(A + E)⊗e pseudo-Jahn–Teller model: bounds on ⟨N⟩

A level |s⟩ (σz = −1) and two degenerate levels |i⟩ (σz = +1) are mixed by two degenerate vibrations aᵢ. Their number of quanta, N = Σaᵢ†aᵢ, has no cut-off, and in units of one quantum
H = N + 0.25σz + 0.2Σᵢ(|s⟩⟨i| + |i⟩⟨s|)(aᵢ + aᵢ†).
Enclose ⟨N⟩ in the lowest of the states that H connects to |s⟩ with no quanta.

Bounds are rounded outwards (lower ones down, upper ones up), and pivots are rounded down. Widths come from the printed numbers.

Rotations and reflections leave one state for each N: (Σaᵢ†²)ʲ on the starting state for N = 2j, and Σaᵢ†|i⟩⟨s| on that for N = 2j+1. Raising an |s⟩ state gives Σaᵢaᵢ† = N + 2 as the squared norm, and lowering it gives N. In this chain d(n) = ⟨n|H|n⟩ and β(n) = ⟨n−1|H|n⟩², counting sites from 0.
d(2j) = 2j − 0.25, β(2j) = 0.04(2j).
d(2j+1) = (2j+1) + 0.25 = 2j + 1.25, β(2j+1) = 0.04(2j+2).
Thus d = −0.25, 1.25, 1.75, 3.25, 3.75, 5.25, 5.75, 7.25, … and β = 0, 0.08, 0.08, 0.16, 0.16, 0.24, 0.24, 0.32, ….

The lowest state is a trial state for H + εN, whose lowest level therefore obeys E(ε) ≤ E(0) + ε⟨N⟩. So E(0) is needed from above, and E(±ε) from below. The state ψ = (50, −9, 1) has Σψ² = 2582 and Σdψ² = −625 + 101.25 + 1.75 = −522, and the links subtract 2(450√0.08 + 9√0.08) ≥ 259.64, so ⟨H⟩ ≤ (−522 − 259.64)/2582 ≤ −0.3027. Its own value of N, (81 + 2)/2582 ≈ 0.0321, is no bound.

For ε = 0.05, d(2j) = 2.1j − 0.25 and d(2j+1) = 2.1j + 1.3. For any weight q > 0, a link can lower the energy by at most qψ(n)² + (β/q)ψ(n−1)², by a completed square. So H ≥ diag R, with R(n) = d(n) − q(n) − β(n+1)/q(n+1) and q(0) = 0. The weights q(2j) = 0.8(2j) and q(2j+1) = 0.8(2j+2) give
R(2j) = 2.1j − 0.25 − 0.8(2j) − 0.05 = 0.5j − 0.3,
R(2j+1) = 2.1j + 1.3 − 0.8(2j+2) − 0.05 = 0.5j − 0.35.
Beyond site 3, R(n) ≥ R(5) = 0.65 ≥ x = −0.3013, so there the pivots of H − x, eliminated inwards by p(n) = d(n) − x − β(n+1)/p(n+1), are at least q(n). From q(4) = 3.2, rounding down:
p(3): 3.7013 − 0.16/3.2 → 3.6513
p(2): 2.1513 − 0.16/3.6513 → 2.1074
p(1): 1.6013 − 0.08/2.1074 → 1.5633
p(0): 0.0513 − 0.08/1.5633 → 0.0001
All are positive, so E(0.05) ≥ −0.3013.

For ε = −0.05, d(2j) = 1.9j − 0.25 and d(2j+1) = 1.9j + 1.2. The same q gives R(2j) = 0.3j − 0.3 and R(2j+1) = 0.3j − 0.45. Beyond site 3, R(n) ≥ R(5) = 0.15 ≥ x = −0.3048, and from q(4) = 3.2:
p(3): 3.4048 − 0.16/3.2 → 3.3548
p(2): 1.9548 − 0.16/3.3548 → 1.9071
p(1): 1.5048 − 0.08/1.9071 → 1.4628
p(0): 0.0548 − 0.08/1.4628 → 0.0001
So E(−0.05) ≥ −0.3048.

Hence ⟨N⟩ ≥ (−0.3013 + 0.3027)/0.05 = 0.028 and ⟨N⟩ ≤ (−0.3027 + 0.3048)/0.05 = 0.042. With more digits in the energies, and ⟨N⟩ ≈ 0.0351 as the scale:
last site kept | ε | lower | upper | width/⟨N⟩
1 | ±0.1 | 0.015 | 0.054 | 1.1
1 | ±0.01 | −0.14 | 0.21 | 10
1 | ±0.001 | −1.63 | 1.70 | 95
3 | ±0.1 | 0.0328 | 0.0377 | 0.14
3 | ±0.01 | 0.03482 | 0.03540 | 0.017
3 | ±0.001 | 0.03465 | 0.03557 | 0.026
5 | ±0.1 | 0.0328 | 0.0377 | 0.14
5 | ±0.01 | 0.03487 | 0.03536 | 0.014
5 | ±0.001 | 0.035085 | 0.035134 | 0.0014

The curvature −E″(0) ≈ 0.048 adds about 0.048|ε| to the width at small ε, while errors in the energies are divided by |ε|. From the row with last site 5 and ε = ±0.001, 0.035085 ≤ ⟨N⟩ ≤ 0.035134.